Anticommutation bounds for the Kitaev–Γ model on a 5-site fragment of the triangular lattice

With Pauli matrices X, Y, Z on 5 sites, H is the sum of
−XᵢXⱼ − YᵢZⱼ − ZᵢYⱼ on i–j = 2–3, 4–5
−YᵢYⱼ − XᵢZⱼ − ZᵢXⱼ on i–j = 2–4, 3–5
−ZᵢZⱼ − XᵢYⱼ − YᵢXⱼ on i–j = 1–2, 3–4
Bound its lowest eigenvalue E₀.

Bounds, including those on the stars' eigenvalues, are rounded outwards (lower ones down, upper ones up). Percentages come from the printed bounds.

The 18 terms alone give E₀ ≥ −18×1 = −18. If strings P anticommute in pairs, (Σ cP)² = Σ c². Split H into such groups, and add up their minima:
  −X₂X₃ − Y₂Y₄ − Z₁Z₂ ≥ −√3
  −Y₂Z₃ − Z₂X₄ − Y₁X₂ ≥ −√3
  −Z₂Y₃ − X₃Z₅ ≥ −√2
  −X₄X₅ − X₂Z₄ − X₃Y₄ ≥ −√3
  −Y₄Z₅ − Y₃Y₅ − Z₃Z₄ ≥ −√3
  −Z₄Y₅ − Z₃X₅ − Y₃X₄ ≥ −√3
  −X₁Y₂ ≥ −1
So E₀ ≥ −5×√3 − √2 − 1 ≥ −11.075.

Halving some terms between two groups does better:
  −X₂X₃ − Y₂Y₄ − Z₁Z₂ ≥ −√3
  −Y₂Z₃ − Z₂X₄ − Y₁X₂ ≥ −√3
  −Z₂Y₃ − X₂Z₄ − X₁Y₂ ≥ −√3
  −0.5X₄X₅ − 0.5Y₃Y₅ − 0.5X₃Y₄ ≥ −√0.75
  −0.5X₄X₅ − 0.5X₃Z₅ − 0.5Z₃Z₄ ≥ −√0.75
  −0.5Y₄Z₅ − 0.5Y₃Y₅ − 0.5Z₃Z₄ ≥ −√0.75
  −0.5Y₄Z₅ − 0.5Z₃X₅ − 0.5Y₃X₄ ≥ −√0.75
  −0.5Z₄Y₅ − 0.5X₃Z₅ − 0.5Y₃X₄ ≥ −√0.75
  −0.5Z₄Y₅ − 0.5Z₃X₅ − 0.5X₃Y₄ ≥ −√0.75
So E₀ ≥ −3×√3 − 6×√0.75 ≥ −10.393.

Or split H into stars, each with half of each of one site's bonds. Their lowest eigenvalues are at least −1.5 for {1}, −2.501 for {2,3,4} and −2.001 for {5}, so E₀ ≥ −11.004.

From above, take a stabilizer state with X₄X₅ = Y₄Z₅ = Z₁Z₂ = X₁Y₂ = +1. Then Z₄Y₅ = X₄X₅·Y₄Z₅ = +1 and Y₁X₂ = Z₁Z₂·X₁Y₂ = +1. The other 12 terms average 0, as each anticommutes with one of these (X₂X₃ with Z₁Z₂, Y₂Z₃ with Z₁Z₂, Z₂Y₃ with X₁Y₂, Y₂Y₄ with X₄X₅, X₂Z₄ with X₄X₅, Z₂X₄ with Y₄Z₅, Y₃Y₅ with X₄X₅, X₃Z₅ with X₄X₅, …). So E₀ ≤ −6×1 = −6.

Diagonalization certifies −9.19775 ≤ E₀ ≤ −9.19774. Relative to that upper bound, the groups are 13% off, the stars 20% and the stabilizer state 35%. A moment bound minimizes ⟨H⟩ requiring only ⟨O†O⟩ ≥ 0, for O in the span of 1 and:
  the 15 single Paulis (90 moments after symmetry): E₀ ≥ −15.193, 65% off
  the 18 terms, knowing only which anticommute (Lovász): E₀ ≥ −10.393, 13% off
  the terms, with their true products (87 moments): E₀ ≥ −10.018, 8.9% off
  + all strings on a site or bond (414 moments, 0.1 s): E₀ ≥ −9.328, 1.4% off
  + products of touching terms (494 moments, 0.5 s): E₀ ≥ −9.19775, <0.001% off
  + products of any two terms (495 moments, 1 s): E₀ ≥ −9.19775, <0.001% off

Uncertified means of each type of term:
term | Lovász | last relaxation | a ground state
XX | 0.577 | 0.454 | 0.454
YZ | 0.577 | 0.490 | 0.490
ZY | 0.577 | 0.472 | 0.472
YY | 0.577 | 0.454 | 0.454
XZ | 0.577 | 0.490 | 0.490
ZX | 0.577 | 0.472 | 0.472
ZZ | 0.577 | 0.550 | 0.550
XY | 0.577 | 0.623 | 0.623
YX | 0.577 | 0.595 | 0.594